The Ising ferromagnet in a field on a two-dimensional net with coordination 3 and 4, from its Lee–Yang zeros

The infinite net has sites A, B and C in each cell (r₁,r₂). The bonds are A–A(0,1), A–B, B–C, B–C(−1,0), B–C(0,−1) and their translates, where a bare letter means cell 0. Relative to all spins up, each bond of unlike spins has weight u = e^(−2βJ) = 3/5, and each down spin z = e^(−2βh) = 1/2. Bound p = lim (ln Z)/N per site.

Bounds, including that on the zeros' angle, are rounded outwards (lower ones down, upper ones up). Gaps come from the printed numbers.

By Lee and Yang all zeros lie at z = e^(iθ), so p is the mean of g(x) = ½ ln(1/4 + (1/2)x) over x = 2 − 2cos θ in [0, 4], and g's derivatives alternate in sign. The cluster expansion p = Σ bₖzᵏ gives cₖ = ⟨cos kθ⟩ = −k bₖ, and then ⟨x⟩ = 2 − 2c₁, ⟨x²⟩ = 6 − 8c₁ + 2c₂, and so on.

A cell has two sites of coordination 3 and one site of coordination 4, five bonds, no triangles and no four-rings. Expanding the density of down spins on Weitz's tree of self-avoiding walks gives, per cell of three sites:
3b₁ = 2u³ + u⁴, so c₁ = −117/625
3b₂ = u⁴ + 4u⁵ − 2u⁶ − 4u⁷ − (1/2)u⁸, so c₂ ≈ −0.1513
3b₃ = u⁵ + 8u⁶ − u⁷ − 20u⁸ − (19/3)u⁹ + 12u¹⁰ + 7u¹¹ + (1/3)u¹², so c₃ ≈ −0.1219
3b₄ = u⁶ + 13u⁷ + (23/2)u⁸ − 56u⁹ − 64u¹⁰ + 70u¹¹ + 96u¹² − 16u¹³ − 45u¹⁴ − 11u¹⁵ − (1/4)u¹⁶, so c₄ ≈ −0.07189
3b₅ = 2u⁷ + 20u⁸ + 49u⁹ − 113u¹⁰ − 315u¹¹ + 162u¹² + 679u¹³ + 54u¹⁴ − (3073/5)u¹⁵ − 250u¹⁶ + 184u¹⁷ + 127u¹⁸ + 16u¹⁹ + (1/5)u²⁰, so c₅ ≈ −0.04490
3b₆ = 7u⁸ + 30u⁹ + (235/2)u¹⁰ − 142u¹¹ − (3167/3)u¹² − 158u¹³ + (6177/2)u¹⁴ + (5542/3)u¹⁵ − 4053u¹⁶ − 3726u¹⁷ + (12887/6)u¹⁸ + 3062u¹⁹ + 46u²⁰ − (2674/3)u²¹ − (597/2)u²² − 22u²³ − (1/6)u²⁴, so c₆ ≈ −0.01684
The next cₖ are about 0.00843, 0.0224, 0.0304, 0.0333, 0.0265, 0.0180, 0.00682, −0.00569.

For k = 0, 1, …, the moments mₖ = ⟨xᵏ⟩ begin 1, 1484/625, 2810544/390625, then about 24.0442, 84.3008, 303.938. The means of (4 − x)xᵏ begin 1016/625, 899456/390625, then about 4.73572, 11.8762, 33.2648. These means, and the rules and series below, use the unrounded cₖ.

A Gauss, Radau or Lobatto rule replaces the spectrum by a few weighted nodes with the same moments up to order K, fixing none, one or both ends of x's range as nodes. The others are the roots of a polynomial that is orthogonal under the weight which vanishes at those ends. The rule integrates a Hermite interpolant of g, whose remainder has one sign, so rules with a node at 0 give lower bounds and the others upper bounds.
K = 1: Lobatto gives (254/625) g(0) + (371/625) g(4) ≈ −0.28170 + 0.24068, so p ≥ −0.042.
   Gauss gives g(1484/625), so p ≤ 0.182.
K = 2: Radau gives 0.2164 g(0) + 0.7836 g(3.030) ≈ −0.1500 + 0.2226, so p ≥ 0.072.
   Radau gives 0.6292 g(1.416) + 0.3708 g(4) ≈ −0.013 + 0.150, so p ≤ 0.137.
K = 3: Lobatto gives 0.1265 g(0) + 0.57611 g(2.0567) + 0.2974 g(4) ≈ −0.0877 + 0.0707 + 0.1206, so p ≥ 0.103.
   Gauss, from the roots of x² − 4.4698x + 3.4181, gives 0.4445 g(0.9792) + 0.5555 g(3.491) ≈ −0.067 + 0.192, so p ≤ 0.125.
K = 4: Radau, from the roots of x² − 5.1037x + 5.3389, gives 0.077865 g(0) + 0.45125 g(1.4688) + 0.47088 g(3.6349) ≈ −0.05397 − 0.00355 + 0.17100, so p ≥ 0.1134.
   Radau, from the roots of x² − 3.5059x + 2.0528, gives 0.3327 g(0.7430) + 0.43814 g(2.7629) + 0.22917 g(4) ≈ −0.07912 + 0.10723 + 0.09292, so p ≤ 0.1211.

Gaps are relative to the last row's midpoint, p ≈ 0.119, and some odd K are skipped.
K | p ≥ | p ≤ | gap/p
5 | 0.1169 | 0.1198 | 2.4%
6 | 0.1182 | 0.1193 | 0.92%
7 | 0.11870 | 0.11912 | 0.35%
8 | 0.11888 | 0.11905 | 0.14%
10 | 0.118991 | 0.119016 | 0.021%
12 | 0.1190070 | 0.1190111 | 0.0034%
14 | 0.11900963 | 0.11901028 | 0.00055%
These rules and 14 exact moments took 6 s. Up to K = 1 the lower rules don't beat the trivial p ≥ 0. The cluster expansion begins with about 0.09360 + 0.01891 + 0.005081 + 0.001123 ≈ 0.1187. Over a range of z, K = 8 gives:
z | p ≥ | p ≤
1/10 | 0.019519 | 0.019520
1/4 | 0.052242 | 0.052244
1/2 | 0.11888 | 0.11905
3/4 | 0.2043 | 0.2079
9/10 | 0.260 | 0.274

The magnetization is M = ⟨(3/4)/(1/4 + (1/2)x)⟩. That function's derivatives have the opposite signs, so the K = 14 rules swap sides and give 0.694863 ≤ M ≤ 0.694881. The lowest node of the upper rule for p, x = 0.29077, proves that zeros come within 0.546 radians of z = 1.